Boundary terms in a cluster bound for the two-orbital Hubbard model on the honeycomb lattice at n = 9/8

Spin-½ electrons move on an infinite two-dimensional lattice with sites A and B in each cell. Each site i also has a second orbital, labelled i′. Each cell's bonds, with the far end's cell offset in brackets, are A–B, B–A(1,0), B–A(0,1). Each site has three bonds.

  H = Σ_bonds [−t T_ij − t′ T_i′j′] + Σ_sites [U d_i + U₂ d_i′ + ε′ n_i′ + U′ n_i n_i′],

with T_ij = Σ_σ (c†_iσ c_jσ + h.c.), n_i = n_i↑ + n_i↓ and d_i = n_i↑ n_i↓. Here t = 1, t′ = 0.5, U = 8, U₂ = 8, ε′ = 1 and U′ = 8. There are n = 9/8 electrons per site, or 9/4 per cell, and e is the ground-state energy per site.

Take the cluster A00 B00 A01, with sites numbered 1 to 3 in that order. Sites are named by position, so B10 is site B of cell (1,0). Which equalities between the means of equivalent operators raise its lower bound on e most, starting from equal weights?

Bounds are rounded outwards (lower ones down, upper ones up). Gaps and percentages come from the printed numbers.

Averaging a ground state over the lattice's symmetries keeps its energy and gives equivalent terms equal means. All sites are equivalent. So if a cluster operator h has the same total coefficient, for each type of term, as one cell of H − μ Σ (n_i + n_i′), then 2e − 2.25μ = ⟨h⟩, which is at least the lowest level λ of h over all sectors of particle number and Sᶻ. Each bound has its own best μ, and a cluster's means refer to a mixture of the lowest states of h with the right density. The cluster has the bonds 12 23. Equal weights give
  h = −1.5(T_12 + T_23) − 0.75(T_1′2′ + T_2′3′) + (16/3)(d_1 + d_1′ + d_2 + d_2′ + d_3 + d_3′) + (16/3)(n_1 n_1′ + n_2 n_2′ + n_3 n_3′) + (2/3)(n_1′ + n_2′ + n_3′) − μ[(2/3)(n_1 + n_1′ + n_2 + n_2′ + n_3 + n_3′)],
and e ≥ −0.2250 at μ ≈ 6.23. The largest sector has 400 states. Some of the means that should agree are (uncertified)
  d_1 0.099, d_2 0.131;
  n_1 n_1′ 0.057, n_2 n_2′ 0.123;
  n_1′ 0.091, n_2′ 0.194;
  n_1 1.015, n_2 0.970.

Upper bounds come from trial states. Uncorrelated sites, filled at random so as to minimize just the on-site terms, have energy 1. A Hartree–Fock state in a tripled cell (local spins up to 0.45, a net spin of 0.07 per site, densities that differ by up to 0.32 on equivalent sites) gives e ≤ 0.5169. Separate strips holding 5/6 of the bonds, in matrix-product states of bond dimension 120, give e ≤ 0.4018. A gap is the distance from a lower bound to 0.4018, relative to the energy 1 − 0.4018 = 0.5982 gained over the uncorrelated sites.

If operators F and G are equivalent in the lattice, a multiple of F − G may be added to h, and the best one forces ⟨F⟩ = ⟨G⟩. Below, operators are averaged over the permutations generated by (1 3). We write X_ij = Σ_σ (c†_iσ c_jσ + h.c.) n_i,−σ. For the five types of operator whose means disagree most, among simple ones on up to three orbitals, imposing just the most violated relation gives
  n_1 n_2′ − n_1′ n_2, with mean 0.118: e ≥ −0.2170;
  n_2′ − n_1′, with mean 0.103: e ≥ −0.2151;
  n_2′ T_12 − n_1′ T_12, with mean 0.101: e ≥ −0.2191;
  n_2 n_2′ − n_1 n_1′, with mean 0.066: e ≥ −0.2142;
  n_1 n_2 n_2′ − n_1 n_1′ n_2, with mean 0.066: e ≥ −0.2130.
Each step below makes such trials and keeps the best, reoptimizing all coefficients. An arrow is a translation, and ~ another symmetry.
step | F | G | their sites | ⟨F⟩, ⟨G⟩ before | both after | lower bound | its rise as a share of the starting gap
1 | n_1 n_2 n_2′ | n_1 n_1′ n_2 | A00 B00 ~ A00 B00 | 0.117, 0.051 | 0.073 | −0.2130 | 1.9%
2 | n_1 d_2 | n_2 d_1 | A00 B00 ~ B00 A00 | 0.075, 0.021 | 0.127 | −0.2013 | 1.9%
3 | n_1 | n_2 | A00 ~ B00 | 1.133, 1.057 | 1.063 | −0.1918 | 1.5%
4 | n_1′ d_2 | n_2′ d_1 | A00 B00 ~ B00 A00 | 0.023, 0.007 | 0.002 | −0.1824 | 1.5%
5 | X_21 | X_12 | B00 A00 ~ A00 B00 | 0.692, 0.645 | 0.628 | −0.1765 | 0.9%
6 | n_1′ n_2 | n_1 n_2′ | A00 B00 ~ A00 B00 | 0.063, 0.037 | 0.051 | −0.1466 | 4.8%
7 | X_2′1′ | X_1′2′ | B00 A00 ~ A00 B00 | 0.031, 0.013 | 0.000 | −0.1452 | 0.2%
8 | d_2 | d_1 | B00 ~ A00 | 0.196, 0.192 | 0.174 | −0.1412 | 0.6%
9 | n_2 n_2′ | n_1 n_1′ | B00 ~ A00 | 0.020, 0.011 | 0.0003 | −0.1383 | 0.5%

Steps 1, 2, 4, 5, 6 and 7 bring in operators that h did not contain. Rounded to three decimals, the final certificate, at μ = 6.075, adds to h
  3.706(n_1 n_2 n_2′ − n_1 n_1′ n_2) + 0.347(n_1 d_2 − n_2 d_1) + 6.984(n_1 − n_2) − 5.154(n_1′ d_2 − n_2′ d_1) + 1.736(X_21 − X_12) + 5.553(n_1′ n_2 − n_1 n_2′) + 1.5(X_2′1′ − X_1′2′) + 6.824(d_2 − d_1) + 3.675(n_2 n_2′ − n_1 n_1′).
With 0, 1, 2, … electrons the lowest levels are about 0.00, −11.45, −13.24, −13.945, −13.945, −13.945, −13.85, −11.63, −10.00, −5.82, −1.41, 22.52, 51.40. The proved minimum gives e ≥ [−13.9455 + 6.075 × 2.25]/2 ≥ −0.1384. A separate certificate, not shown, has less rounded coefficients, and its own minimum over all particle numbers gives −0.1383.

Optimizing the weights of H's terms imposes 5 relations and gives −0.1699. Whole families (on any orbitals, primed or not), with S_i the spin at i, P_ij = c†_i↑ c†_i↓ c_j↓ c_j↑ + h.c., Y_ij = Σ_σ (c†_iσ c_jσ + h.c.)(n_i,−σ − n_j,−σ)², S_ij = ½ c†_i σ c_j + h.c. (σ being the Pauli matrices) and R_kij = c†_k↑ c†_k↓ (c_i↓ c_j↑ + c_j↓ c_i↑) + h.c., add to that:
family | more relations | lower bound | share of that gap closed
+ X_ij | 6 | −0.1383 | 5.5%
+ n_i d_j | 6 | −0.1488 | 3.7%
+ the families on up to two orbitals together | 23 | −0.1383 | 5.5%
+ the families on up to three orbitals together | 61 | −0.1383 | 5.5%
The single families' largest mismatches at the optimized weights are X_21 0.701 against X_12 0.637; n_2 d_1 0.157 against n_1 d_2 0.145.
The families T_ij, n_i n_j, S_i·S_j, P_ij, Y_ij, d_i d_j, n_k T_ij, S_k·S_ij, R_kij, d_k T_ij, n_k n_i n_j, n_k S_i·S_j and d_k S_i·S_j, with 49 relations in all, gain next to nothing alone and have no row. The last row took 0.2 s from a warm start, and the nine chosen relations reach 100% of its gain over their starting point.

The gap 0.5401 of the best bound splits among the terms of H by the difference of their uncertified means:
term | coefficient per site | mean in the bound | in the best trial state | part of the gap
d_i | 8 | 0.1941 | 0.1594 | −0.278
T_ij | −1.5 | 1.1275 | 0.5821 | 0.818
Four smaller terms, not listed, make up next to nothing.

Result: −0.1383 ≤ e ≤ 0.4018, a gap of 90%. The lower bound comes from the separate certificate for step 9. The best mean-field energy found, 0.5169, is too high by 0.1151 to 0.6552.